Magnetization steps of spins 3/2 on an elongated triangular pyramid

All 7 sites have spin s = 3/2. H = Σ J Sᵢ·Sⱼ over 12 bonds:
J = 1 on 1–2, 1–3, 1–4, 1–7, 2–3, 2–5, 2–7, 3–6, 3–7, 4–5, 4–6, 5–6
Bound the lowest energy E(S) of each total spin. With M the total Sᶻ, which M are provably the ground state's in H − hM?

Bounds on E(S) are rounded outwards (lower ones down, upper ones up), and the largest ε is rounded up. Gaps, steps and percentages come from the printed numbers.

The polarized state has E(21/2) = 12×2.25 = 27. A magnon Σ uᵢS⁻ᵢ lowers this by ε if εuᵢ = Σⱼ J sⱼ(uᵢ − uⱼ). Here Σⱼ J sⱼ is 6 on {1,2,3} and 4.5 on {4,5,6,7}, which leads to ε(ε² − 9ε + 63/4)(ε² − (27/2)ε + 171/4)² = 0. The largest ε is the top root of ε² − (27/2)ε + 171/4, just under 8.4271 (2-fold). With each spin split into 2s spins 1/2, magnons are bosons whose hard cores and SᶻSᶻ repulsion (J > 0) only raise the energy, so E(21/2 − k) ≥ 27 − 8.4271k, and ε is the saturation field.

For S = 3/2, split H − M into solvable pieces, whose minima add up to a lower bound. S(A) sums the spins on the sites A, and a ⊗ b → c gives the sizes of two spins and of their sum. M′ is a piece's own M:
  S₁·S₄ is least at 3/2 ⊗ 3/2 → 0: −3.75; likewise S₂·S₅ and S₃·S₆
  0.5 S(4,5,6)² − M′ is least at spin 1/2: 0.5×0.75 − 1×(1/2) = −0.125
  0.5 S(1,2,3,7)² − M′ is least at spin 0: 0.5×0 − 1×0 = 0
The pieces' fields total 1 on every site. Subtract the squares' s(s+1) terms, 13.125. The sum is −3×3.75 − 0.125 − 13.125 = −24.5, so at M = S, E(S) ≥ −24.5 + S.

A moment bound minimizes ⟨H⟩ requiring only ⟨O†O⟩ ≥ 0 for spin polynomials O of a given degree (at degree 3, scalars and vectors on connected sites), and that S² acts as S(S+1) in the moments used. From degree 2 it also uses two facts about a sector's lowest state: ⟨[H, Sᵢ·Sⱼ×Sₖ]⟩ = 0, and ⟨[O, [H, O]]⟩ ≥ 0 for O = Σ c Sᵢ·Sⱼ. At S = 3/2 the sizes are 6 (<0.1 s), 56 (<0.1 s) and 286 (0.1 s) moments. Certified bounds on E(S), with the pieces retuned for each S:
S | multiplets | magnons ≥ | pieces ≥ | degree 1 ≥ | degree 2 ≥ | degree 3 ≥ | trial ≤
19/2 | 6 | 18.572 | 18.000 | 11.731 | 18.369 | 18.572 | 18.573
17/2 | 21 | 10.145 | 10.000 | 4.364 | 10.621 | 10.869 | 10.993
15/2 | 56 | 1.718 | 2.500 | −2.151 | 3.743 | 4.063 | 4.194
13/2 | 119 | −6.709 | −3.500 | −7.816 | −2.271 | −1.896 | −1.685
11/2 | 210 | −15.136 | −9.000 | −12.633 | −7.422 | −7.023 | −6.786
9/2 | 315 | −23.563 | −14.000 | −16.604 | −11.714 | −11.322 | −11.096
7/2 | 400 | −31.990 | −17.500 | −19.730 | −15.148 | −14.791 | −14.552
5/2 | 426 | −40.417 | −20.500 | −22.009 | −17.723 | −17.411 | −17.202
3/2 | 364 | −48.844 | −23.000 | −23.438 | −19.402 | −19.112 | −19.078
1/2 | 210 | −57.271 | −24.000 | −23.992 | −19.913 | −19.535 | −19.269

Relative to the spectrum's width, about 27 + 19.269 = 46.269, the worst gaps to the trial energies are 82% for magnons (at S = 1/2), 10% for pieces (at S = 1/2), 15% for degree 1 (at S = 19/2), 1.4% for degree 2 (at S = 1/2) and 0.57% for degree 3 (at S = 1/2).

M = S is lowest wherever its trial energy − hS is below the lower bound − hS′ of every other spin S′. That proves these steps below saturation:
  M = 1/2 between h = 0 and −19.112 + 19.269 = 0.157
  M = 3/2 between h = −19.078 + 19.535 = 0.457 and −17.411 + 19.078 = 1.667
  M = 5/2 between h = −17.202 + 19.112 = 1.91 and −14.791 + 17.202 = 2.411
  M = 7/2 between h = −14.552 + 17.411 = 2.859 and −11.322 + 14.552 = 3.23
  M = 9/2 between h = −11.096 + 14.791 = 3.695 and −7.023 + 11.096 = 4.073
  M = 11/2 between h = −6.786 + 11.322 = 4.536 and −1.896 + 6.786 = 4.89
  M = 13/2 between h = −1.685 + 7.023 = 5.338 and 4.063 + 1.685 = 5.748
  M = 15/2 between h = 4.194 + 1.896 = 6.09 and 10.869 − 4.194 = 6.675
  M = 17/2 between h = 10.993 − 4.063 = 6.93 and 18.572 − 10.993 = 7.579
  M = 19/2 between h = 18.573 − 10.869 = 7.704 and 27 − 18.573 = 8.427
The widest of these, at 1/7 of the full M, spans 14% of the saturation field.